Temple and Schur bounds for Ni₄Fe as an open chain of 5

Sites 1, 2, 4, 5 are Ni²⁺ (s = 1); site 3 is Fe³⁺ (s = 5/2). H = Σ J Sᵢ·Sⱼ over 4 bonds (model values, cm⁻¹):
J = 30 on 3–4
J = 22 on 2–3
J = 10 on 4–5
J = 4 on 1–2
Bound E(S), the lowest energy of total spin S, and find the ground state's spin.

Bounds are rounded outwards (lower ones down, upper ones up), and the squared elements w and the terms of Schur's sum are rounded up. Errors and differences come from the printed numbers.

With S(…) summing spins, H is H₀ = 22 S(2,4)·S₃ plus V = 4 S₁·S₂ + 8 S₃·S₄ + 10 S₄·S₅. If S(2,4), S(2,3,4) and S(1,2,3,4) have spins a, b and c, H₀ has Kambe's levels ε = −11 a(a+1) + 11 b(b+1) − 96.25. Piece by piece,
  8 S₄·S(3,5) ≥ −8×1×(7/2 + 1) = −36
  4 S₁·S₂ ≥ −4×1×(1 + 1) = −8
  2 S₄·S₅ ≥ −2×1×(1 + 1) = −4
Pairs in several pieces get their full J: 8 + 2 = 10 on 4–5. So V ≥ −36 − 8 − 4 = −48.

By Weyl, a sector's nth level is at least its nth ε − 48; ρ is this bound for n = 2. Its first Kambe state has ⟨H⟩ = η ≥ E, where each bond of V adds J × projection factors × the dot product of the groups it joins. V's squared elements w to other states follow from 6j symbols, and only nonzero ones are listed. Temple gives E ≥ η − Σw/(ρ − η) if η < ρ. The Schur complement gives E ≥ L if L < ρ and Σ w/(ε − 48 − L) ≤ η − L.

S = 5/2, 19 multiplets: (a, b, c) = (2, 1/2, 3/2) at ε = −154, (2, 3/2, 3/2) at −121, (2, 3/2, 5/2) at −121, (1, 3/2, 3/2) at −77, …
  η = −154 + 4×(−2/3)×(1/2) + 8×(1/2)×(−7) + 10×(−2/9)×(3/2) = −560/3, between −186.667 and −186.666, and ρ = −169.
  To (2, 3/2, 3/2) at −121: w = (5×4 + 2×10)²×7/180 < 62.23
  To (2, 3/2, 5/2) at −121: w = 10²×49/60 < 81.67
  To (1, 3/2, 5/2) at −77: w = 10²×7/20 = 35
  Temple: E ≥ −186.667 − 178.9/17.666 ≥ −196.80.
  Schur: L = −193.15 works, as 62.23/24.15 + 81.67/24.15 + 35/68.15 ≤ 2.577 + 3.382 + 0.514 = 6.473 ≤ 6.483.

S = 1/2, 9 multiplets: (a, b, c) = (2, 1/2, 1/2) at ε = −154, (2, 1/2, 3/2) at −154, (2, 3/2, 1/2) at −121, (2, 3/2, 3/2) at −121, …
  η = −154 + 4×(−2/3)×(−1) + 8×(1/2)×(−7) + 10×(2/9)×(−1) = −1634/9, between −181.556 and −181.555. The lowest ε is degenerate, so Weyl's E ≥ −202 stands.

S = 3/2, 16 multiplets: (a, b, c) = (2, 1/2, 1/2) at ε = −154, (2, 1/2, 3/2) at −154, (2, 3/2, 1/2) at −121, (2, 3/2, 3/2) at −121, …
  η = −154 + 4×(−2/3)×(−1) + 8×(1/2)×(−7) + 10×(2/9)×(1/2) = −1604/9, between −178.223 and −178.222. The lowest ε is degenerate, so Weyl's E ≥ −202 stands.

Diagonalization certifies −190.1465 ≤ E(5/2) ≤ −190.1464. Errors from that upper end, relative to η − E ≈ −186.666 + 190.1464 = 3.4804, with Schur and Ritz keeping the lowest Kambe states exactly:
  Weyl: ≥ −202 (341%)
  Temple: ≥ −196.80 (191%)
  1 state: ≥ −193.15 (86%), ≤ −186.666 (100%)
  3 states: ≥ −190.33 (5.3%), ≤ −189.76 (11%)
  5 states: ≥ −190.176 (0.85%), ≤ −190.077 (2.0%)
  11 states: ≥ −190.1469 (0.014%), ≤ −190.1449 (0.043%)
Second-order perturbation theory, −186.666 − 62.23/33 − 81.67/33 − 35/77 ≈ −191.48, is too low by 38% of η − E.

For other spins Weyl gives E(7/2) ≥ −169 from (2, 3/2, 5/2), E(9/2) ≥ −114 from (2, 5/2, 7/2), E(11/2) ≥ −37 from (2, 7/2, 9/2), and no less for the rest. That leaves S = 1/2, 3/2 and 5/2 open. With every sector diagonalized, E(5/2) ≤ −190.1464 and any other spin has E ≥ −187.196, so 5/2 is lowest, by at least 2.9504 cm⁻¹.